The equation of state of the attractive Hubbard model on the orthogonal-dimer chain

Spin-½ electrons move on an infinite one-dimensional lattice with sites A, B, C and D in each cell. Each cell's bonds, with the far end's cell offset in brackets, are of three types:
  α (sides): A–B, A–C, B–D, C–D
  β (dimers): B–C
  γ (dimers): D–A(1)
Each site has three bonds.

  H = −Σ_bonds t T_ij + Σ_sites U d_i,

with T_ij = Σ_σ (c†_iσ c_jσ + h.c.), n_i = n_i↑ + n_i↓ and d_i = n_i↑ n_i↓. Here t = 1 and U = −4. Let e(n) be the ground-state energy per site at n electrons per site. What do bounds on it prove about the chemical potential, the charge gap at n = 3/2 and phase separation?

Bounds are rounded outwards (lower ones down, upper ones up), and the lines' intercepts down. Percentages come from the printed numbers.

Lower bounds come from Anderson's argument. In a symmetry-averaged state equivalent terms have equal means, so one cell of H − μ Σ n_i has the same mean as any cluster operator h with the same total coefficient for each type of term. That mean is at least the lowest level of h over all particle numbers. The equivalent sites are A ~ D and B ~ C. The coefficients are optimized on the sites B0 C0 D0 A1, and then on A0 B0 C0 D0 A1 B1 C1 D1, there with T_ij and S_i·S_j allowed on further pairs (S_i the spin at i), in 3 s a point. Sites are named by position, so B1 is site B of cell 1. Upper bounds are from matrix-product states of bond dimension up to 56. The gap between the two is given relative to the energy that the upper bound gains over uncorrelated sites, filled at random so as to minimize just the on-site terms.

At n = 3/2, with sites numbered from 1 as listed, the coefficients on four sites, at μ = −1.06, round to
  h = −4(T_13 + T_23)/2 − T_12 − T_34 − 9.04 d_3 + 1.04 d_4 − 8(d_1 + d_2)/2 + 2.93 n_3 − 0.81 n_4 + 2.12(n_1 + n_2)/2.
With 0, 1, 2, … electrons the lowest levels are about 0.00, −1.94, −6.53, −7.33, −7.47, −7.84, −7.995, −7.962, −7.52. The proved minimum gives e ≥ [−7.9949 − 1.06 × 6]/4 ≥ −3.5888.

The table's other lower bounds, including all those on 8 sites, come from separate certificates that are not shown. Unless stated otherwise, what follows uses the better lower bound in each row. Each certificate holds at every density, as a line of slope μ below e(n).
n | lower bound, 4 sites | lower bound, 8 sites | upper bound | uncorrelated sites | gap | the better bound's line
1/4 | −0.9331 | −0.8892 | −0.8758 | −0.5000 | 3.6% | −0.028 − 3.445n
1/2 | −1.8661 | −1.7357 | −1.7227 | −1.0000 | 1.8% | −0.1937 − 3.084n
3/4 | −2.5398 | −2.3304 | −2.2884 | −1.5000 | 5.3% | −0.8754 − 1.94n
1 | −2.9306 | −2.7553 | −2.7261 | −2.0000 | 4.0% | −1.2073 − 1.548n
5/4 | −3.2600 | −3.1123 | −3.0873 | −2.5000 | 4.3% | −1.3536 − 1.407n
3/2 | −3.5888 | −3.4563 | −3.4322 | −3.0000 | 5.6% | −1.4493 − 1.338n
7/4 | −3.7948 | −3.7489 | −3.7366 | −3.5000 | 5.2% | −1.9709 − 1.016n
Exactly, e(0) = 0 and e(2) = −4.

Since e is convex, its slopes on either side of n lie between those of any chords to a lower and a higher density. The best chords give:
  n = 1/4: μ ≥ (−0.8892 − 0)/0.25 ≥ −3.56 and μ ≤ (−1.7227 + 0.8892)/0.25 ≤ −3.33
  n = 1/2: μ ≥ (−1.7357 + 0.8758)/0.25 ≥ −3.44 and μ ≤ (−2.2884 + 1.7357)/0.25 ≤ −2.21
  n = 3/4: μ ≥ (−2.3304 + 1.7227)/0.25 ≥ −2.44 and μ ≤ (−2.7261 + 2.3304)/0.25 ≤ −1.58
  n = 1: μ ≥ (−2.7553 + 2.2884)/0.25 ≥ −1.87 and μ ≤ (−3.4322 + 2.7553)/0.5 ≤ −1.35
  n = 5/4: μ ≥ (−3.1123 + 2.7261)/0.25 ≥ −1.55 and μ ≤ (−3.4322 + 3.1123)/0.25 ≤ −1.27
  n = 3/2: μ ≥ (−3.4563 + 2.7261)/0.5 ≥ −1.47 and μ ≤ (−3.7366 + 3.4563)/0.25 ≤ −1.12
  n = 7/4: μ ≥ (−3.7489 + 3.4322)/0.25 ≥ −1.27 and μ ≤ (−4 + 3.7489)/0.25 ≤ −1.00
The charge gap at n = 3/2, the jump of the slope, is at most −1.12 + 1.47 = 0.35. Chords cannot show that it is positive.

If two densities coexist, e is linear between them. That rules out these pairs, and any that enclose them:
  0 and 1/2: mixed with weights 1/2 and 1/2, they have energy at least −0.8679, but e(1/4) ≤ −0.8758;
  1/4 and 3/4: mixed with weights 1/2 and 1/2, they have energy at least −1.6098, but e(1/2) ≤ −1.7227;
  1/2 and 1: mixed with weights 1/2 and 1/2, they have energy at least −2.2455, but e(3/4) ≤ −2.2884;
  3/4 and 5/4: mixed with weights 1/2 and 1/2, they have energy at least −2.7214, but e(1) ≤ −2.7261;
  5/4 and 7/4: mixed with weights 1/2 and 1/2, they have energy at least −3.4306, but e(3/2) ≤ −3.4322;
  3/2 and 2: mixed with weights 1/2 and 1/2, they have energy at least −3.7282, but e(7/4) ≤ −3.7366.

At a given μ the density minimizes e − μn. A line a + sn and a trial value Φ of e − μn then require a + (s − μ)n ≤ Φ.
  At μ = −3 the state with n = 1/2 reaches −0.2227, so n ≥ (−0.2227 + 0.0280)/(−3.445 + 3) ≥ 0.43 and n ≤ (−0.2227 + 0.8754)/(−1.94 + 3) ≤ 0.62.
  At μ = −2.5 the state with n = 1/2 reaches −0.4727, so n ≥ (−0.4727 + 0.1937)/(−3.084 + 2.5) ≥ 0.47 and n ≤ (−0.4727 + 0.8754)/(−1.94 + 2.5) ≤ 0.72.
  At μ = −2 the state with n = 3/4 reaches −0.7884, so n ≥ (−0.7884 + 0.1937)/(−3.084 + 2) ≥ 0.54 and n ≤ (−0.7884 + 1.2073)/(−1.548 + 2) ≤ 0.93.
  At μ = −1.5 the state with n = 1 reaches −1.2261, so n ≥ (−1.2261 + 0.8754)/(−1.94 + 1.5) ≥ 0.79 and n ≤ (−1.2261 + 1.3536)/(−1.407 + 1.5) ≤ 1.38.